Lower bounds from smaller clusters, for a biexciton with hole masses 1.5 and 1 and electron masses 10 and 2 in a plane

Four point charges move in a continuous plane, with H = Σ pᵢ²/2mᵢ + Σᵢ<ⱼ qᵢqⱼ/rᵢⱼ and ħ = 1. Particles 1 to 4 have charges −1, −1, +1, +1 and masses 10, 2, 1.5, 1. E is the bottom of the spectrum, at zero total momentum. Labels such as 13 name groups of particles. Bound E by splitting H.

Bounds are rounded outwards (lower ones down, upper ones up). Gaps, and percentages of them, come from the printed numbers.

If H is split into pieces, E is at least the sum of their ground energies. An attraction −g/r with kinetic energy νk²/2, where the momentum k is conjugate to the separation, has the ground energy −2g²/ν. An isolated pair has ν = 1/mᵢ + 1/mⱼ:
attracting pairs | g | ν | energy alone
13 | 1 | 23/30 | −60/23
14 | 1 | 1.1 | −20/11
23 | 1 | 7/6 | −12/7
24 | 1 | 1.5 | −4/3

Drop the repulsions (12, 34) and divide each particle's kinetic energy equally among its attractions. Rounded down, the pairs get ν₁₃ = 0.3833; ν₁₄ = 0.55; ν₂₃ = 7/12; ν₂₄ = 0.75, so E ≥ −2[1/0.3833 + 1/0.55 + 1/(7/12) + 1/0.75] ≥ −14.950. Better, particle 1 gives 0.6 to 13 and 0.4 to 14; 2 gives 0.81 to 23 and 0.19 to 24; 3 gives 0.76 to 13 and 0.24 to 23; 4 gives 0.53 to 14 and 0.47 to 24. Then ν₁₃ = 17/30; ν₁₄ = 0.57; ν₂₃ = ν₂₄ = 0.565, and E ≥ −2[1/(17/30) + 1/0.57 + 2 × 1/0.565] ≥ −14.118.

At zero total momentum p₁ can be eliminated, and any combination Σcₙpₙ with cⱼ − cᵢ = 1 (and c₁ = 0) is conjugate to the separation of i and j. A semidefinite program picks
k₁₃ = 0.37p₂ + p₃ + 0.17p₄, ν₁₃ = 0.623
k₁₄ = 0.27p₂ + 0.11p₃ + p₄, ν₁₄ = 0.781
k₂₃ = −0.6p₂ + 0.4p₃ − 0.15p₄, ν₂₃ = 0.787
k₂₄ = −0.44p₂ − 0.09p₃ + 0.56p₄, ν₂₄ = 0.895
To three decimals, Σνk² is 0.599p₂² + 0.766p₃² + 1.097p₄² + 0.201p₂·p₃ + 0.201p₂·p₄ + 0.199p₃·p₄, and twice the kinetic energy is 0.6p₂² + 0.767p₃² + 1.1p₄² + 0.2p₂·p₃ + 0.2p₂·p₄ + 0.2p₃·p₄. Unrounded, the latter minus the former is positive semidefinite. So E ≥ −2[1/0.623 + 1/0.781 + 1/0.787 + 1/0.895] ≥ −10.548.

A triple can also keep part of a repulsion. Each takes a positive part of the kinetic form, which fixes its three ν (rounded here, with their shares of the isolated values; the rest of each is spent in triples that lack that pair). Its energy is at least inf (hφ)/φ for its Hamiltonian h and any φ > 0 (Barta). Here log φ is a polynomial of 255 terms in compactified distances, and Bernstein expansions verify the infimum. With optimized shares:
134: potential −0.48/r₁₃ − 0.61/r₁₄ + 0.65/r₃₄, with ν₁₃ = 0.3209 (42%), ν₁₄ = 0.4967 (45%), ν₃₄ = 0.3666 (22%). Its pair 14 alone would have −1.498, and the triple is above −1.5236.
234: potential −0.26/r₂₃ − 0.42/r₂₄ + 0.35/r₃₄, with ν₂₃ = 0.2716 (23%), ν₂₄ = 0.5045 (34%), ν₃₄ = 0.0872 (5.2%). Its pair 24 alone would have −0.6993, and the triple is above −0.7219.
123: potential −0.52/r₁₃ − 0.74/r₂₃ + 0.64/r₁₂, with ν₁₃ = 0.4311 (56%), ν₂₃ = 0.7763 (67%), ν₁₂ = 0.1261 (21%). Its pair 23 alone would have −1.411, and the triple is above −1.7699, by a smaller φ of 71 terms.
124: potential −0.39/r₁₄ − 0.58/r₂₄ + 0.36/r₁₂, with ν₁₄ = 0.5144 (47%), ν₂₄ = 0.7882 (53%), ν₁₂ = 0.0777 (13%). Its pair 24 alone would have −0.8536, and the triple is above −1.1565, by a smaller φ of 71 terms.
So E ≥ −1.5236 − 0.7219 − 1.7699 − 1.1565 ≥ −5.172.

From above, 200 correlated Gaussians give E ≤ −4.197, in ball arithmetic. Relative to that energy:
pieces | E ≥ | gap | seconds
pairs, equal shares | −14.950 | 256% | –
pairs, tuned shares | −14.118 | 236% | –
pairs, mixed momenta | −10.548 | 151% | 0.04
triples | −5.172 | 23% | 350
Thus −5.172 ≤ E ≤ −4.197, from the row for triples. Triples close 85% of the gap that pairs leave.

The rest is uncertified. The triples' own trial energies add up to −4.889, so up to about 29% of their gap comes from bounding them, and the rest from the splitting. With the repulsions dropped, the best triples would give about −9.98. In the Gaussian state the repulsion is 1.62 (12) and 1.59 (34), or 51% of the pairs' gap of 6.351. Each triple's mean in that state exceeds its bound. The last column is the loss, relative to |E|, of the best splitting without that triple and its copies.
triple | mean | excess, over all copies | loss without it
134 | −1.2788 | 0.2448 | 14%
234 | −0.5177 | 0.2042 | 7.7%
123 | −1.4749 | 0.2950 | 23%
124 | −0.9264 | 0.2301 | 8.6%

The relaxations' optimal ⟨1/r⟩, beside the Gaussian state's:
pairs | coupling | pairs' optimum | triples' optimum | Gaussians
12 | +1 | dropped | 1.5 | 1.62
13 | −1 | 6.42 | 4.1 | 4.38
14 | −1 | 5.12 | 3.0 | 2.45
23 | −1 | 5.08 | 2.8 | 2.35
24 | −1 | 4.47 | 2.6 | 2.43
34 | +1 | dropped | 1.2 | 1.59